Bounds on the lowest ²Σu⁺ and ⁴Πg levels of three electrons on three charges 3/2 (line, R = 1 bohr)

Three electrons move in the continuum around fixed point charges: X(1), X(2) and X(3) lie on a line in that order, with spacing R, where R = 1. In atomic units Ĥ = h₁ + h₂ + h₃ + 1/r₁₂ + 1/r₁₃ + 1/r₂₃, with h = −∇²/2 − (3/2)/r_X(1) − (3/2)/r_X(2) − (3/2)/r_X(3). Energies omit the Coulomb energy among the centres, 2·(9/4)/1 + (9/4)/2 = 5.625. The point group is D∞h, of whose rotations about the z axis only multiples of 45° are used to sort the states. In each of the sectors ²Σu⁺ (transforming like z) and ⁴Πg (transforming like xz), the levels are E₀ ≤ E₁ ≤ …, with each multiplet counted once. Enclose E₀.

Bounds are rounded outwards (lower ones and ρ down, upper ones up). Percentage gaps come from the printed numbers.

The simplest bound unites the centres. With the hydrogen-like g_A = −∇²/2 − 4.5/r_A, h = (1/3)g_X(1) + (1/3)g_X(2) + (1/3)g_X(3), so dropping the repulsion and filling each g's shells gives at least −22.78125 for doublets (1s² 2s) and −15.1875 for quartets (1s 2s 2p). The states of h below −0.49 are counted by the eigenvalues above 1 of its Birman–Schwinger kernel. Expanding that in 1518 Sturmians, with a bound on the rest, shows that eigenvalue number 31 is at most 0.958, so there are only 30: 6×σg + 4×σu + 4×πu + 2×πg + 2×δg + δu + φu. Gaussian orbitals |i⟩ approximate those, and 3×σg + πg + δg + 2×σu + 2×πu more allow for correlation. Bounds on their residuals prove h ≥ Σ eᵢ|i⟩⟨i| − 0.49(1 − P), where P projects on all 43. These are the main ones used below, with their radius about the centre of charge, their mean inverse distance from each kind of centre (which shows where they sit) and their e:

orbital | √⟨r²⟩ | ⟨1/r_X(1)⟩ | ⟨1/r_X(2)⟩ | e
1σg | 0.907 | 1.08 | 1.71 | −4.055
1σu | 1.31 | 1.23 | 0.93 | −2.870
1πu | 1.68 | 0.64 | 0.77 | −1.849
2σg | 1.91 | 0.77 | 0.99 | −1.741
1πg | 2.5 | 0.50 | 0.49 | −1.144
2σu | 3.1 | 0.47 | 0.43 | −1.136
1δg | 2.8 | 0.40 | 0.43 | −1.003
2πu | 3.7 | 0.35 | 0.39 | −0.918
3σu | 3.9 | 0.32 | 0.31 | −0.667
3πu | 4.1 | 0.30 | 0.29 | −0.654
4σu | 5.6 | 0.26 | 0.25 | −0.628
4πu | 6.3 | 0.21 | 0.24 | −0.544

Without repulsion a configuration has its bare energy, the sum of its e. Bazley's projection restores part of the repulsion: by Cauchy–Schwarz, 1/r₁₂ is at least the operator that is (Q r₁₂ Q)⁻¹ on a set Q of orbital pairs and 0 elsewhere. One use of it is to split Ĥ into pairs, as half the sum of hᵢ + hⱼ + 2/rᵢⱼ. Each term is then above −5.698 (³Σu⁺) as a triplet and −6.256 (¹Σg⁺) as a singlet. That gives (3/4)(−5.698 − 6.256) ≥ −8.966 for doublets, which have on average 3/2 pairs of each kind, and (3/2)(−5.698) ≥ −8.547 for quartets, whose three pairs are all triplets. With the three projected repulsions kept together, a state with an electron outside P is only known to lie above the other two electrons' bound plus that electron's −0.49. That is a ceiling on the bounds, at −7.118 − 0.49 = −7.608 for doublets and −6.292 − 0.49 = −6.782 for quartets. With all pairs in Q, the sectors with the lowest bounds are:

sector | lowest configuration | bare | configurations | E₀ ≥
²Σu⁺ | (1σg)² 1σu | −4.055 − 4.055 − 2.870 = −10.980 | 1454 | −8.594
²Πu | (1σg)² 1πu | −4.055 − 4.055 − 1.849 = −9.959 | 2267 | −7.837
²Σg⁺ | (1σg)² 2σg | −4.055 − 4.055 − 1.741 = −9.851 | 1536 | −7.812
²Πg | (1σg)² 1πg | −4.055 − 4.055 − 1.144 = −9.254 | 2115 | ceiling
²Δg | (1σg)² 1δg | −4.055 − 4.055 − 1.003 = −9.113 | 1712 | ceiling
⁴Πg | 1σg 1σu 1πu | −4.055 − 2.870 − 1.849 = −8.774 | 1020 | −7.065
⁴Σu⁺ | 1σg 1σu 2σg | −4.055 − 2.870 − 1.741 = −8.666 | 638 | −7.036
⁴Πu | 1σg 1σu 1πg | −4.055 − 2.870 − 1.144 = −8.069 | 1050 | ceiling
⁴Σg⁺ | 1σg 1σu 2σu | −4.055 − 2.870 − 1.136 = −8.061 | 627 | ceiling
⁴Δu | 1σg 1σu 1δg | −4.055 − 2.870 − 1.003 = −7.928 | 745 | ceiling

The next bare energies in ²Σu⁺ are (1σg)² 2σu at −9.246, (1σg)² 3σu at −8.777 and (1σg)² 4σu at −8.738. The next bare energies in ⁴Πg are 1σg 1σu 2πu at −7.843, 1σg 1σu 3πu at −7.579 and 1σg 1σu 4πu at −7.469. With Q limited to pairs of the lowest orbitals (29 s in all), the ceiling and the first two levels' bounds are:

orbitals | ²Σu⁺ ceiling | E₀ ≥ | E₁ ≥ | ⁴Πg ceiling | E₀ ≥ | E₁ ≥
2 | −7.716 | −8.802 | −8.363 | −6.840 | −8.200 | −7.269
4 | −7.709 | −8.794 | −8.356 | −6.840 | −7.269 | −7.166
5 | −7.679 | −8.746 | −8.326 | −6.816 | −7.245 | −7.143
8 | −7.677 | −8.731 | −8.324 | −6.814 | −7.243 | −7.123
13 | −7.671 | −8.714 | −7.849 | −6.808 | −7.118 | −6.973
18 | −7.665 | −8.705 | −7.804 | −6.805 | −7.114 | −6.921
30 | −7.660 | −8.695 | ceiling | −6.802 | −7.107 | ceiling
36 | −7.650 | −8.651 | ceiling | −6.791 | −7.085 | ceiling
43 | −7.608 | −8.594 | ceiling | −6.782 | −7.065 | ceiling

For a normalized ψ of K symmetrized correlated Gaussians, λ = ⟨Ĥ⟩ is an upper bound and r = (Ĥ − λ)ψ is the residual. If λ < ρ ≤ E₁, then (Ĥ − E₀)(Ĥ − ρ) ≥ 0, which gives Temple's E₀ ≥ λ − ‖r‖²/(ρ − λ). Even with half its kinetic energy, h is certified to stay above −5.5. So with T the electrons' kinetic energy and any s > 0, Ĥ + c ≥ (T + s)/2 for c = 16.5 + s/2. Dividing the product by Ĥ + c discounts the residual's short wavelengths, and gives the weighted bound E₀ ≥ λ − μ(ρ + c)/(ρ − λ) for a certified μ ≥ 2⟨r|(T + s)⁻¹|r⟩. Both norms are rounded up far enough to cover the rounding of λ.

²Σu⁺ has ρ = −7.608, s = 5 and c = 19:

K | λ | ‖r‖² | μ | Temple's bound | weighted bound | seconds
4 | −8.395 | 5.52 | 0.172 | −15.41 | −10.885 | 0.3
8 | −8.463 | 4.52 | 0.0878 | −13.75 | −9.633 | 0.8
16 | −8.501 | 3.04 | 0.0349 | −11.91 | −8.947 | 1.9
32 | −8.514 | 1.71 | 0.0110 | −10.41 | −8.653 | 5.0
64 | −8.5189 | 0.977 | 0.00286 | −9.60 | −8.5547 | 19
128 | −8.51998 | 0.508 | 0.000651 | −9.078 | −8.52812 | 66
256 | −8.52021 | 0.226 | 0.000121 | −8.768 | −8.52173 | 300

In the last row ρ − λ = 0.91221, so the weighted bound subtracts 0.000121·11.392/0.91221 ≤ 0.00152.

⁴Πg has ρ = −6.782, s = 5 and c = 19 (its Gaussians also reach ⁴Φg, which Bazley's bound puts above −6.782):

K | λ | ‖r‖² | μ | Temple's bound | weighted bound | seconds
2 | −6.852 | 4.93 | 0.230 | −77.3 | −46.997 | 0.3
4 | −6.961 | 3.53 | 0.0904 | −26.7 | −13.132 | 0.6
8 | −7.016 | 2.64 | 0.0453 | −18.3 | −9.382 | 1.5
16 | −7.036 | 1.96 | 0.0183 | −14.76 | −7.917 | 4.7
32 | −7.044 | 1.08 | 0.00531 | −11.17 | −7.292 | 13
64 | −7.0465 | 0.632 | 0.00161 | −9.44 | −7.1209 | 46
128 | −7.0471 | 0.334 | 0.000364 | −8.31 | −7.0639 | 150

In the last row ρ − λ = 0.2651, so the weighted bound subtracts 0.000364·12.218/0.2651 ≤ 0.0168.

Here are the lower bounds together. In brackets is each one's gap to the best upper bound, relative to the ionization energy (the ion's ground energy, from a separate trial function, less this level's upper bound: −7.074 + 8.520 = 1.446 for ²Σu⁺) and the mean electron repulsion (1.568 for ⁴Πg).

method | ²Σu⁺ | ⁴Πg
united centres | −22.782 (986%) | −15.188 (519%)
bare | −10.980 (170%) | −8.774 (110%)
pairs | −8.966 (31%) | −8.547 (96%)
Bazley, 43 orbitals | −8.594 (5.1%) | −7.065 (1.1%)
Temple | −8.768 (17%) | −8.31 (81%)
weighted | −8.52173 (0.11%) | −7.0639 (1.1%)
E₀ ∈ | [−8.52173, −8.52021] | [−7.0639, −7.0471]

⁴Πg − ²Σu⁺ is in [1.45631, 1.47463], and the first row whose bound on ⁴Πg proves that order is "Bazley, 43 orbitals". Adding 5.625 for the centres puts ²Σu⁺ above −2.897, at least 0.478 above separated centres with one 1s electron on a charge 3/2, one 1s electron on another charge 3/2 and one 1s electron on another charge 3/2 (−9/8 − 9/8 − 9/8 = −3.375). Adding 5.625 for the centres puts ⁴Πg above −1.439, at least 1.936 above separated centres with one 1s electron on a charge 3/2, one 1s electron on another charge 3/2 and one 1s electron on another charge 3/2. The lowest doublet is ²Σu⁺, as the same methods give ²Πu ≥ −7.837, ²Σg⁺ ≥ −7.812 and at least −7.608 in every other sector. The lowest quartet is ⁴Πg, as the same methods give ⁴Σu⁺ ≥ −7.036 and at least −6.782 in every other sector. The last trial functions have these means, which are not bounds (Σ runs over the electrons or their pairs, and equivalent centres are averaged):

state | kinetic energy | r₁₂ | Σ1/rᵢⱼ | Σ1/r_X(1) | Σ1/r_X(2)
²Σu⁺ | 4.603 | 1.71 | 2.239 | 3.210 | 3.822
⁴Πg | 4.255 | 2.26 | 1.568 | 2.771 | 3.039